Rydberg blockade on a 47-site patch of the square lattice, at detuning Δ = 4

47 atoms sit on a square grid of spacing 1 (dots are empty):
  .  .  1  2  3  4  5  .
  .  6  7  8  9 10 11  .
 12 13 14 15 16 17 18 19
 20 21 22 23 24 25 26 27
 28 29 30 31 32 33 34  .
 35 36 37 38 39 40  .  .
 41 42 43 44 45  .  .  .
  .  . 46 47  .  .  .  .
A radius of 2.1 blockades 212 pairs. No such pair may be doubly excited. In units of half the Rabi frequency, H = −Σ σˣᵢ − Δk on the allowed configurations, where k counts excited atoms and Δ = 4. Bound the lowest energy E₀.

Bounds, including those on Hψ/ψ, ⟨k⟩ and the cliques' levels, are rounded outwards (lower ones down, upper ones up). Widths come from the printed bounds.

Keeping the blockade only inside the cliques {1,6,7,8,14}, {2,9,15}, {3,4,5,10}, {11,17,18,19,26}, {12,13,20,21}, {16,23,24,25,32}, {22,29,30,31,37}, {27,34}, {28,35,36,41}, {33,39,40}, {38,43,44,45,47}, {42,46} enlarges the space, which can only lower the energy. Each clique is then a superatom whose drive grows as √size, with lowest level −(4 + √(16 + 4×5))/2 = −5, −(4 + √(16 + 4×4))/2 > −4.829, −(4 + √(16 + 4×3))/2 > −4.646 and −(4 + √(16 + 4×2))/2 > −4.45, so E₀ ≥ −5×5 − 3×4.829 − 2×4.646 − 2×4.45 = −57.679. Keeping it inside the larger parts {1…23} and {24…47}, with 1326 and 1802 states, certified diagonalization gives E₀ ≥ −25.967 − 26.294 = −52.261.

Off-diagonal elements are ≤ 0, so E₀ ≥ min Hψ/ψ for any ψ > 0 (Barta). The N(k) configurations with k excitations leave at most F(k) atoms free to be excited. Take ψ = 1.14ᵏ. Then Hψ/ψ (last column) is lowest for an excited set that leaves the most free:
k | N | such a set | F | −k/1.14 − 4k − 1.14F ≥
0 | 1 | {} | 47 | −53.58
1 | 47 | {5} | 41 | −51.62
2 | 869 | {5,19} | 37 | −51.94
3 | 8205 | {5,19,34} | 32 | −51.12
4 | 43,080 | {1,5,9,19} | 27 | −50.29
5 | 128,944 | {5,19,34,45,46} | 23 | −50.61
6 | 218,407 | {5,19,34,41,45,46} | 19 | −50.93
7 | 202,831 | {1,5,9,12,19,41,46} | 13 | −48.97
8 | 97,239 | {1,5,9,12,19,29,41,46} | 9 | −49.28
9 | 21,436 | {1,5,9,12,19,23,29,34,41} | 5 | −49.6
10 | 1643 | {1,5,9,12,19,23,29,34,39,41} | 2 | −51.06
11 | 21 | {1,5,9,12,19,23,29,33,41,45,46} | 0 | −53.65
So this ψ gives E₀ ≥ −53.65. From above, ψ = 25ᵏ weights the rows by N×625ᵏ, mostly k = 10 (11.1%) and k = 11 (88.7%). The unrounded weights give ⟨k⟩ ≥ 10.884, so E₀ ≤ −(4 + 2/25)⟨k⟩ ≤ −44.40.

Now let ψ be any function of k. Barta gives E₀ ≥ −50.28 if every ratio r(k) = ψ(k+1)/ψ(k) has F(k)r(k) ≤ 50.28 − 4k − k/r(k−1). Rounding each down:
  r(0) = 50.28/47 → 1.069
  r(1) = (50.28 − 4 − 1/1.069)/41 → 1.105
  r(2) = (50.28 − 8 − 2/1.105)/37 → 1.093
  r(3) = (50.28 − 12 − 3/1.093)/32 → 1.11
  r(4) = (50.28 − 16 − 4/1.11)/27 → 1.136
  r(5) = (50.28 − 20 − 5/1.136)/23 → 1.125
  r(6) = (50.28 − 24 − 6/1.125)/19 → 1.102
  r(7) = (50.28 − 28 − 7/1.102)/13 → 1.225
  r(8) = (50.28 − 32 − 8/1.225)/9 → 1.305
  r(9) = (50.28 − 36 − 9/1.305)/5 → 1.476
  r(10) = (50.28 − 40 − 10/1.476)/2 → 1.752
and finally 50.28 − 44 − 11/1.752 ≈ 0.0015 ≥ 0. This is a tridiagonal eigenproblem with squared off-diagonals (k+1)F(k) = 47, 82, 111, 128, 135, 138, 133, 104, 81, 50, 22. Rayleigh's upper bound replaces F(k) by its mean (k+1)N(k+1)/N(k), giving 47, 74.0, 85.0, 84.0, 74.8, 61.0, 45.5, 30.7, 17.9, 7.66, 1.55.

Barta's and Rayleigh's bounds, each optimized separately, with parameters counted after symmetry and widths relative to the 0.46 that driving provably gains below −44:
  ψ(k), from the two tridiagonal eigenvalues (11 parameters, 0.6 s): [−50.28, −44.46], 1265%

Elsewhere ψ(k) gives [−9.34, −8.30] at Δ = −4, [−21.40, −16.32] at Δ = 0, [−33.67, −25.46] at Δ = 2 and [−221.11, −220.07] at Δ = 20. For large Δ the ends approach −11Δ − 22/Δ and −11Δ − 1.55/Δ.